Chiral two-photon Rabi model with a cross-Kerr term: bounds on ⟨σz⟩

A doublet (σz = ±1, σ₊ = σ₋† = |↑⟩⟨↓|) couples to untruncated oscillators a and b. In units of a's quantum,
H = a†a + 2b†b + 0.5σz + 0.05a†a b†b + 0.25(a²σ₊ + a†²σ₋) + 0.25(b†²σ₊ + b²σ₋).
Enclose ⟨σz⟩ in the lowest of the states that H connects to |0,0,↓⟩ (no quanta in a, none in b).

Bounds are rounded outwards (lower ones down, upper ones up), and pivots are rounded down. Widths come from the printed numbers.

a²σ₊ annihilates |0,0,↓⟩, and b†²σ₊ and a†²σ₋ alternately generate |0,0,↓⟩, |0,2,↑⟩, |2,2,↓⟩, |2,4,↑⟩, |4,4,↓⟩, …. In this chain d(n) = ⟨n|H|n⟩ and β(n) = ⟨n−1|H|n⟩², counting sites from 0.
|2j,2j,↓⟩: d(2j) = 2j + 2(2j) − 0.5 + 0.05(2j)² = 0.2j² + 6j − 0.5, β(2j) = 0.0625(2j)(2j−1).
|2j,2j+2,↑⟩: d(2j+1) = 2j + 2(2j+2) + 0.5 + 0.05(2j)(2j+2) = 0.2j² + 6.2j + 4.5, β(2j+1) = 0.0625(2j+2)(2j+1).
Thus d = −0.5, 4.5, 5.7, 10.9, 12.3, 17.7, 19.3, 24.9, … and β = 0, 0.125, 0.125, 0.75, 0.75, 1.875, 1.875, 3.5, ….

The lowest state is a trial state for H + εσz, whose lowest level therefore obeys E(ε) ≤ E(0) + ε⟨σz⟩. So E(0) is needed from above, and E(±ε) from below. The state ψ = (100, −7) has Σψ² = 10049 and Σdψ² = −5000 + 220.5 = −4779.5, and the links subtract 2(700√0.125) ≥ 494.9, so ⟨H⟩ ≤ (−4779.5 − 494.9)/10049 ≤ −0.5248. Its own value of σz, (−10000 + 49)/10049 ≈ −0.990, is no bound.

For ε = 0.05, d(2j) = 0.2j² + 6j − 0.55 and d(2j+1) = 0.2j² + 6.2j + 4.55. For any weight q > 0, a link can lower the energy by at most qψ(n)² + (β/q)ψ(n−1)², by a completed square. So H ≥ diag R, with R(n) = d(n) − q(n) − β(n+1)/q(n+1) and q(0) = 0. The weights q(2j) = 2(2j) and q(2j+1) = 2(2j+2) give
R(2j) = 0.2j² + 6j − 0.55 − 2(2j) − 0.03125(2j+1) = 0.2j² + 1.9375j − 0.58125,
R(2j+1) = 0.2j² + 6.2j + 4.55 − 2(2j+2) − 0.03125(2j+1) = 0.2j² + 2.1375j + 0.51875.
Beyond site 3, R(n) ≥ R(4) = 4.09375 ≥ x = −0.5746, so there the pivots of H − x, eliminated inwards by p(n) = d(n) − x − β(n+1)/p(n+1), are at least q(n). From q(4) = 8, rounding down:
p(3): 11.5246 − 0.75/8 → 11.4308
p(2): 6.2246 − 0.75/11.4308 → 6.1589
p(1): 5.1246 − 0.125/6.1589 → 5.1043
p(0): 0.0246 − 0.125/5.1043 → 0.0001
All are positive, so E(0.05) ≥ −0.5746.

For ε = −0.05, d(2j) = 0.2j² + 6j − 0.45 and d(2j+1) = 0.2j² + 6.2j + 4.45. The same q gives R(2j) = 0.2j² + 1.9375j − 0.48125 and R(2j+1) = 0.2j² + 2.1375j + 0.41875. Beyond site 3, R(n) ≥ R(4) = 4.19375 ≥ x = −0.4756, and from q(4) = 8:
p(3): 11.3256 − 0.75/8 → 11.2318
p(2): 6.2256 − 0.75/11.2318 → 6.1588
p(1): 4.9256 − 0.125/6.1588 → 4.9053
p(0): 0.0256 − 0.125/4.9053 → 0.0001
So E(−0.05) ≥ −0.4756.

Hence ⟨σz⟩ ≥ (−0.5746 + 0.5248)/0.05 = −0.996 and ⟨σz⟩ ≤ (−0.5248 + 0.4756)/0.05 = −0.984. With more digits in the energies:
last site kept | ε | lower | upper | width/range of σz
1 | ±0.1 | −0.9920 | −0.9880 | 0.0020
1 | ±0.01 | −1.006 | −0.974 | 0.016
1 | ±0.001 | −1.15 | −0.83 | 0.16
3 | ±0.1 | −0.99045 | −0.98965 | 4.0e-4
3 | ±0.01 | −0.990109 | −0.990027 | 4.1e-5
3 | ±0.001 | −0.990082 | −0.990055 | 1.4e-5
5 | ±0.1 | −0.99045 | −0.98965 | 4.0e-4
5 | ±0.01 | −0.990108 | −0.990028 | 4.0e-5
5 | ±0.001 | −0.9900723 | −0.9900642 | 4.1e-6

The curvature −E″(0) ≈ 0.0079 adds about 0.0079|ε| to the width at small ε, while errors in the energies are divided by |ε|. From the row with last site 5 and ε = ±0.001, −0.9900723 ≤ ⟨σz⟩ ≤ −0.9900642.